A copper complex with 13 nuclei, in a field

An electron spin 1/2 has H = 70 Sᶻ + Σ A S·I (model values, MHz) with 1 × ⁶³Cu (I = 3/2, A = 30), 8 × ¹H (I = 1/2, A = 24) and 4 × ¹⁴N (I = 1, A = 2). Bound the lowest energy E at M = Sᶻ + Σ Iᶻ = −7, 0 and 5.

Bounds are rounded outwards (lower ones down, upper ones up), and the pieces' minima and the coefficients in Hψ/ψ are rounded down. Gains and percentages come from the printed bounds.

A star of bonds has no sign problem, so by Perron–Frobenius each group's total spin K is maximal in the lowest state, K = (3/2, 4, 4). Give each a piece A S·K + βSᶻ − μm, with m = Sᶻ + Kᶻ. These sum to H − μM if Σβ = 70 + 2μ, and then E ≥ μM + the sum of their minima. Their lower Breit–Rabi levels are −A/4 − μm − ½√(A²(K+½)² + 2Aβm + β²), or AK/2 ± β/2 − μm in the stretched states m = ±(K+½). With μ = 0, β = (49, 19, 2) gives E ≥ −54.779 − 67.679 − 5.816 = −128.274 at every M.

Barta's bound is E ≥ min Hψ/ψ for any ψ > 0, with the off-diagonal elements made negative. View a group as 2K qubits with n up, and take ψ = Π zⁿ. To the diagonal energy, flip-flops add −Σ|A|z(2K − n)/2 with the electron up, and −Σ|A|n/(2z) with it down.

M = −7. The basis state Sᶻ = 1/2, Kᶻ = (−3/2, −4, −2) gives E ≤ (70 − 30×3/2 − 24×4 − 2×2)/2 = −37.5. With μ = −5 the minima are:
  A = 30, β = 17, at m = −1: −7.5 − 5 − ½√(60² − 1020 + 17²) ≥ −39.282
  A = 24, β = 38, at m = −5/2: −6 − 12.5 − ½√(108² − 4560 + 38²) ≥ −64.728
  A = 2, β = 5, at m = −9/2 (stretched): 4 − 2.5 − 22.5 ≥ −21.000
So E ≥ −39.282 − 64.728 − 21.000 + 35 = −90.01. With z = (0.502, 0.365, 0.0228), Hψ/ψ is at least:
  electron up, Σn = 2: −97.313 + 22.53n₁ + 16.38n₂ + 1.022n₃, least at (0, 0, 2): −95.269
  electron down, Σn = 3: 39.5 − 44.881n₁ − 44.877n₂ − 44.86n₃, least at (3, 0, 0): −95.143
So E ≥ −95.269 by Barta. Diagonalizing 16 states certifies [−73.924, −73.923], with ⟨Kᶻ⟩ ≈ (−0.75, −2.34, −3.97).

M = 0. The basis state Sᶻ = −1/2, Kᶻ = (3/2, 3, −4) gives E ≤ −(70 + 30×3/2 + 24×3 − 2×4)/2 = −89.5. With μ = −3 the minima are:
  A = 30, β = 23, at m = 1: −7.5 + 3 − ½√(60² + 1380 + 23²) ≥ −41.612
  A = 24, β = 32, at m = 5/2: −6 + 7.5 − ½√(108² + 3840 + 32²) ≥ −62.781
  A = 2, β = 9, at m = −9/2 (stretched): 4 − 4.5 − 13.5 ≥ −14.000
So E ≥ −41.612 − 62.781 − 14.000 = −118.393. With z = (1.3, 1.3, 1), Hψ/ψ is at least:
  electron up, Σn = 9: −230.8 + 34.5n₁ + 27.6n₂ + 2n₃, least at (0, 1, 8): −187.2
  electron down, Σn = 10: 39.5 − 26.539n₁ − 21.231n₂ − 2n₃, least at (3, 7, 0): −188.734
So E ≥ −188.734 by Barta. Diagonalizing 64 states certifies [−107.0044, −107.0043], with ⟨Kᶻ⟩ ≈ (1.22, 3.13, −3.94).

M = 5. The basis state Sᶻ = −1/2, Kᶻ = (3/2, 4, 0) gives E ≤ −(70 + 30×3/2 + 24×4)/2 = −105.5. With μ = −0.8 the minima are:
  A = 30, β = 44.4, at m = 1: −7.5 + 0.8 − ½√(60² + 2664 + 44.4²) ≥ −52.075
  A = 24, β = 12, at m = 7/2: −6 + 2.8 − ½√(108² + 2016 + 12²) ≥ −61.988
  A = 2, β = 12, at m = 1/2: −0.5 + 0.4 − ½√(9² + 24 + 12²) ≥ −7.990
So E ≥ −52.075 − 61.988 − 7.990 − 4 = −126.053. With z = (2.49, 3.36, 51.3), Hψ/ψ is at least:
  electron up, Σn = 14: −884.51 + 52.35n₁ + 52.32n₂ + 52.3n₃, least at (0, 6, 8): −152.19
  electron down, Σn = 15: 39.5 − 21.025n₁ − 15.572n₂ − 1.02n₃, least at (3, 8, 4): −152.231
So E ≥ −152.231 by Barta. Diagonalizing 32 states certifies [−114.6406, −114.6405], with ⟨Kᶻ⟩ ≈ (1.47, 3.93, 0.06).

Each bound's distance from the upper end of E's enclosure, relative to that end's gain below the basis state. The last two bounds optimize a log ψ that is quadratic in the n's:
M | gain | pieces | Barta | quadratic, lower | quadratic, upper
−7 | 36.423 | 44% | 59% | −73.959 (0.099%) | −73.923 (<0.01%)
0 | 17.5043 | 65% | 467% | −108.43 (8.1%) | −107.0016 (0.015%)
5 | 9.1405 | 125% | 411% | −117.78 (34%) | −114.6317 (0.096%)